The first heavy-hole miniband of a Ge/SiGe superlattice with three layers in 6.2 nm

At zero in-plane momentum, a heavy hole's envelope u(z) has H = −(d/dz) p (d/dz) + V, with p = (38.1/m) meV nm² for a relative mass m. These model layers repeat without end:

layer | material | d (nm) | V (meV) | m
1 | Si0.3Ge0.7 | 1.2 | 210 | 0.22
2 | Ge | 3.5 | 0 | 0.2
3 | Si0.15Ge0.85 | 1.5 | 100 | 0.21

Enclose miniband 1 for all Bloch vectors, in meV.

All bounds are rounded outwards (lower ones down, upper ones up). Widths, gaps and percentages come from the printed bounds.

A free (Neumann) cut lets u jump, so it can only lower the levels. A hard (Dirichlet) one forces u = 0, and can only raise them. Neither leaves any dependence on the Bloch vector. Cutting all three interfaces leaves boxes with levels V + p(jπ/d)², from j = 0 if free and j = 1 if hard. Here p ≈ 173.2, 190.5, 181.43 and pπ²/d² ≈ 1187, 153.5, 795.8. Rounded outwards, the free levels start 0, 100 and the hard ones 154, 614.

Each level is certified by a count. A layer's solution with end values u and w gives ⟨H − E⟩ = a(u² + w²) − 2buw, where q = √(|E − V|/p), a = pq cot qd and b = pq/sin qd (hyperbolic if E < V). Adding these forms gives an exact Schur complement, a cyclic matrix in which neighbouring interfaces couple by −b (the last by +b if u is antiperiodic). So the levels below E number Σ ⌊qd/π⌋, over layers with E > V, plus that matrix's negative pivots (Wittrick–Williams).

By Floquet theory the bottom of miniband 1 is the first periodic level. At E = 44.1, with p and q unrounded in the later columns:

layer | E − V | q | qd | a | b
1 | −165.9 | 0.9788 | 1.175 | 205.28 | 115.80
2 | 44.1 | 0.4811 | 1.684 | −10.42 | 92.25
3 | −55.9 | 0.5551 | 0.833 | 147.69 | 108.03

From the interface before layer 1, the diagonal is 352.97, 194.86, 137.27 and the corner entry −108.03. These rounded entries have pivots 353, 157, 0.27, of the same signs as the exact ones, so the count is 0 + 0 = 0 and the bottom is above 44.1.

The top of miniband 1 is the first antiperiodic level. At E = 61.2:

layer | E − V | q | qd | a | b
1 | −148.8 | 0.9269 | 1.112 | 199.44 | 118.36
2 | 61.2 | 0.5668 | 1.984 | −47.31 | 117.89
3 | −38.8 | 0.4624 | 0.694 | 139.76 | 111.77

From the interface before layer 1, the diagonal is 339.20, 152.13, 92.45 and the corner entry 111.77. These rounded entries have pivots 339, 111, −0.53, of the same signs as the exact ones, so the count is 0 + 1 = 1 and the top is below 61.2.

Bisecting on the same count gives the levels for each choice of cut:

cut at | bottom ≥ | top ≤ | excess over the last row's width | time
every interface | 0 | 154 | 806% | –
middle of layer 1 only | 41.7 | 63.8 | 30% | 51 ms on average
middle of layer 2 only | 42 | 145 | 506% | –
middle of layer 3 only | 37.4 | 68.9 | 85% | –
no cut | 44.14 | 61.13 | – | 40 ms

The free cut in layer 1 loses about 2.4 at the bottom. Adding γu² just after it and subtracting γu² just before it changes nothing in the uncut crystal, but makes the bound 43.51 at γ = 28, 44.14 at γ = 56 and 40.05 at γ = 110 meV nm. These γ are chosen from the uncut crystal's edge state, as about half, once and twice its p(du/dz)/u ≈ 55.8 there.

With no cut, the bottom is also at most 44.15 and the top at least 61.12, so the width lies in [16.97, 16.99]. Miniband 2 starts in [149.19, 149.20], so the gap above lies in [88.06, 88.08].